Stacking of close-packed layers, with V₂, V₃ and V₄

An infinite stack of close-packed layers has each layer in position A, B or C, unlike the one below. Let δₖ be 1 if layers i − k and i have the same position, and 0 otherwise. The energy is the sum over i of w = V₂δ₂ + V₃δ₃ + V₄δ₄. Bound the least energy per layer, E₀, over all sequences, for (V₂, V₃, V₄) = (3, 2, 2), (6, 4, 1) and (5, 3, 5).

Call a layer h if its two neighbours have the same position, and c otherwise. Then δ₂ = 1 after h, δ₃ = 1 after cc and δ₄ = 1 after chc, hch or hhh. A sequence is a walk v → v′ on 4 states, the last two symbols, and w(x) is the cost of appending x. For any function u, u(v′) − u(v) telescopes, so E₀ ≥ min [w + u(v′) − u(v)] over all steps. Any cycle's mean cost is an upper bound, and the best u reaches the minimum mean cycle.

For (3, 2, 2), no step is cheaper than appending c to hh, so E₀ ≥ 0.

v | w(c) | w(h)
cc | 2 | 3
ch | 2 | 3
hc | 2 | 5
hh | 0 | 5

Write the state as ab, with c = +1 and h = −1. A linear program finds the best polynomial u of each degree.
Karp's algorithm finds the cycle (c) = 3C, which gives E₀ ≤ 2. Gaps are relative to the full range of the energy per layer, from the minimum to the maximum mean cycle, 3.
Degree 1, 2 coefficients: u = 3b/4 gives E₀ ≥ 3/2, a gap of 17%.
Degree 2, 3 coefficients: u = (a + 3b − ab)/4 gives E₀ ≥ 2. Then no excess Δ = w + u(v′) − u(v) − 2 is negative:

v | u | Δ(c) | Δ(h)
cc | 3/4 | 0 | 0
ch | −1/4 | 1 | 0
hc | 3/4 | 0 | 2
hh | −5/4 | 0 | 3

Δ vanishes along cc → cc, which repeats (c), the polytype 3C with layers ABC, so E₀ = V₃ = 2. Other cycles, such as (cchh) = 12R, have no excess either. In all, 5 steps on 4 states lie on such cycles. The largest eigenvalue of their adjacency matrix is the root 1.3803 of x⁴ − x³ − 1, whose logarithm, 0.322, is the residual entropy per layer. Now vary V₃ alone. As E₀ is concave, certificates at the crossings and limits (not shown) prove the whole table.

a ground state | E₀ | range
(c) = 3C | V₃ | V₃ ≤ 2
(cchh) = 12R | (6 + V₃)/4 | 2 ≤ V₃ ≤ 14/3
(chh) = 9R | 8/3 | V₃ ≥ 14/3

For (6, 4, 1), no step is cheaper than appending c to hh, so E₀ ≥ 0.

v | w(c) | w(h)
cc | 4 | 6
ch | 1 | 6
hc | 4 | 7
hh | 0 | 7

Karp's algorithm finds the cycle (cch) = 6H, which gives E₀ ≤ 11/3. Gaps are relative to the full range, 10/3.
Degree 1, 2 coefficients: u = 3b/2 gives E₀ ≥ 3, a gap of 20%.
Degree 2, 3 coefficients: u = (a + 9b − 2ab)/6 gives E₀ ≥ 11/3. Then no excess Δ = w + u(v′) − u(v) − 11/3 is negative:

v | u | Δ(c) | Δ(h)
cc | 4/3 | 1/3 | 0
ch | −1 | 0 | 4/3
hc | 5/3 | 0 | 2/3
hh | −2 | 0 | 10/3

Δ vanishes along ch → hc → cc → ch, which repeats (cch), the polytype 6H with layers ABCACB, so E₀ = (V₂ + V₃ + V₄)/3 = 11/3. No other cycle ties. A cheapest fault, …(cch) ccch (cch)…, pays 1/3 on cc → cc. Now vary V₄ alone.

a ground state | E₀ | range
(ch) = 4H | 3 + V₄ | V₄ ≤ 1/2
(cch) = 6H | (10 + V₄)/3 | 1/2 ≤ V₄ ≤ 2
(c) = 3C | 4 | V₄ ≥ 2

For (5, 3, 5), no step is cheaper than appending c to hh, so E₀ ≥ 0.

v | w(c) | w(h)
cc | 3 | 5
ch | 5 | 5
hc | 3 | 10
hh | 0 | 10

Karp's algorithm finds the cycle (c) = 3C, which gives E₀ ≤ 3. Gaps are relative to the full range, 7.
Degree 1, 2 coefficients: u = 5b/4 gives E₀ ≥ 5/2, a gap of 7.1%.
Degree 2, 3 coefficients: u = (a + 5b − ab)/4 gives E₀ ≥ 3. Then no excess Δ = w + u(v′) − u(v) − 3 is negative:

v | u | Δ(c) | Δ(h)
cc | 5/4 | 0 | 0
ch | −3/4 | 4 | 1
hc | 5/4 | 0 | 5
hh | −7/4 | 0 | 7

Δ vanishes along cc → cc, which repeats (c), the polytype 3C with layers ABC, so E₀ = V₃ = 3. No other cycle ties. A cheapest fault, …(c) hhcc (c)…, pays 1 on ch → hh. Now vary V₃ alone.

a ground state | E₀ | range
(c) = 3C | V₃ | V₃ ≤ 10/3
(cchh) = 12R | (10 + V₃)/4 | 10/3 ≤ V₃ ≤ 10
(chh) = 9R | 5 | V₃ ≥ 10